Eight impenetrable particles of unequal masses

Point particles of masses 3, 6, 2, 3, 3, 6, 6 and 3 keep that order in a hard box of length 1. H = −Σ(1/mᵢ)∂ᵢ², and ψ vanishes at every contact, so this is a billiard in an 8-simplex. Bound its ground energy E, in units of π².

Bounds are rounded outwards (lower ones down, upper ones up). Percentages come from the printed bounds.

Equal masses m are free fermions with E = 204/m, and adding mass lowers E, so 34 ≤ E ≤ 102.

Let s₀, …, s₈ be the gaps. Their product φ is positive, and its local energy Hφ/φ, whose minimum is a lower bound (Barta), is 2/(3s₀s₁) + 1/(3s₁s₂) + 1/(s₂s₃) + 2/(3s₃s₄) + 2/(3s₄s₅) + 1/(3s₅s₆) + 1/(3s₆s₇) + 2/(3s₇s₈). Apply AM–GM with the weights (8, 3, 8, 5, 6, 4, 4, 8)/46. The resulting monomial is least at s = (8, 11, 11, 13, 11, 10, 8, 12, 8)/92, so π²E ≥ 8×46³/(8²⁴·10¹⁰·11³³·12¹²·13¹³·15⁵·16⁸·18⁹·24²⁴)^(1/46), or E ≥ 36.48.

Dropping the kinetic energy of every (k + 1)-th particle turns it into a wall that may stand anywhere. A block between walls costs e/length², and by Hölder the blocks together cost at least (Σ∛e)³. Unequal blocks are triangles and tetrahedra, certified by finite elements. Their e and all cube roots are rounded down.

k | frozen particles | blocks' masses and e | cost
1 | 1, 3, 5, 7 | (6) 1/6; (3) 1/3; (6) 1/6; (3) 1/3 | (0.550 + 0.693 + 0.550 + 0.693)³ ≥ 15.36
1 | 2, 4, 6, 8 | (3) 1/3; (2) 1/2; (3) 1/3; (6) 1/6 | (0.693 + 0.793 + 0.693 + 0.550)³ ≥ 20.32
2 | 1, 4, 7 | (6, 2) 1.555; (3, 6) 1.214; (3) 1/3 | (1.158 + 1.066 + 0.693)³ ≥ 24.82
2 | 2, 5, 8 | (3) 1/3; (2, 3) 2.062; (6, 6) 5/6 | (0.693 + 1.272 + 0.941)³ ≥ 24.54
2 | 3, 6 | (3, 6) 1.214; (3, 3) 5/3; (6, 3) 1.214 | (1.066 + 1.185 + 1.066)³ ≥ 36.49
3 | 1, 5 | (6, 2, 3) 4.358; (6, 6, 3) 3.054 | (1.633 + 1.450)³ ≥ 29.30
3 | 2, 6 | (3) 1/3; (2, 3, 3) 5.427; (6, 3) 1.214 | (0.693 + 1.757 + 1.066)³ ≥ 43.46
3 | 3, 7 | (3, 6) 1.214; (3, 3, 6) 3.752; (3) 1/3 | (1.066 + 1.553 + 0.693)³ ≥ 36.33
3 | 4, 8 | (3, 6, 2) 4.622; (3, 6, 6) 3.054 | (1.665 + 1.450)³ ≥ 30.22

Each particle moves in k of its k + 1 rows, so E ≥ 15.36 + 20.32 ≥ 35.68, E ≥ (24.82 + 24.54 + 36.49)/2 ≥ 42.92 and E ≥ (29.30 + 43.46 + 36.33 + 30.22)/3 ≥ 46.43. From above, try Πsᵃ, with a power a for each gap.

gap | adjacent Σ1/m | a | Σ(1/m)/(2a − 1) | mean s
s₀ | 1/3 | 5/4 | 2/9 | 3.5/35 = 0.100
s₁ | 1/3 + 1/6 = 1/2 | 3/2 | 1/4 | 4/35 = 0.114
s₂ | 1/6 + 1/2 = 2/3 | 3/2 | 1/3 | 4/35 = 0.114
s₃ | 1/2 + 1/3 = 5/6 | 7/4 | 1/3 | 4.5/35 = 0.129
s₄ | 1/3 + 1/3 = 2/3 | 3/2 | 1/3 | 4/35 = 0.114
s₅ | 1/3 + 1/6 = 1/2 | 3/2 | 1/4 | 4/35 = 0.114
s₆ | 1/6 + 1/6 = 1/3 | 5/4 | 2/9 | 3.5/35 = 0.100
s₇ | 1/6 + 1/3 = 1/2 | 3/2 | 1/4 | 4/35 = 0.114
s₈ | 1/3 | 5/4 | 2/9 | 3.5/35 = 0.100

With Σ(2a + 1) = 35 and the fourth column's sum, Dirichlet's integral gives π²E ≤ 34×33×(29/12)/4. A polynomial factor improves on it:

degree | terms | E ≤ | excess over 46.43 | time
0 | 1 | 68.69 | 48% | 8 ms
1 | 9 | 68.17 | 47% | 8 ms
2 | 45 | 63.01 | 36% | 10 ms
3 | 165 | 61.64 | 33% | 50 ms

So 46.43 ≤ E ≤ 61.64, where the lower bound is that of k = 3. The last trial state has the mean gaps (0.096, 0.111, 0.122, 0.134, 0.123, 0.112, 0.097, 0.110, 0.095).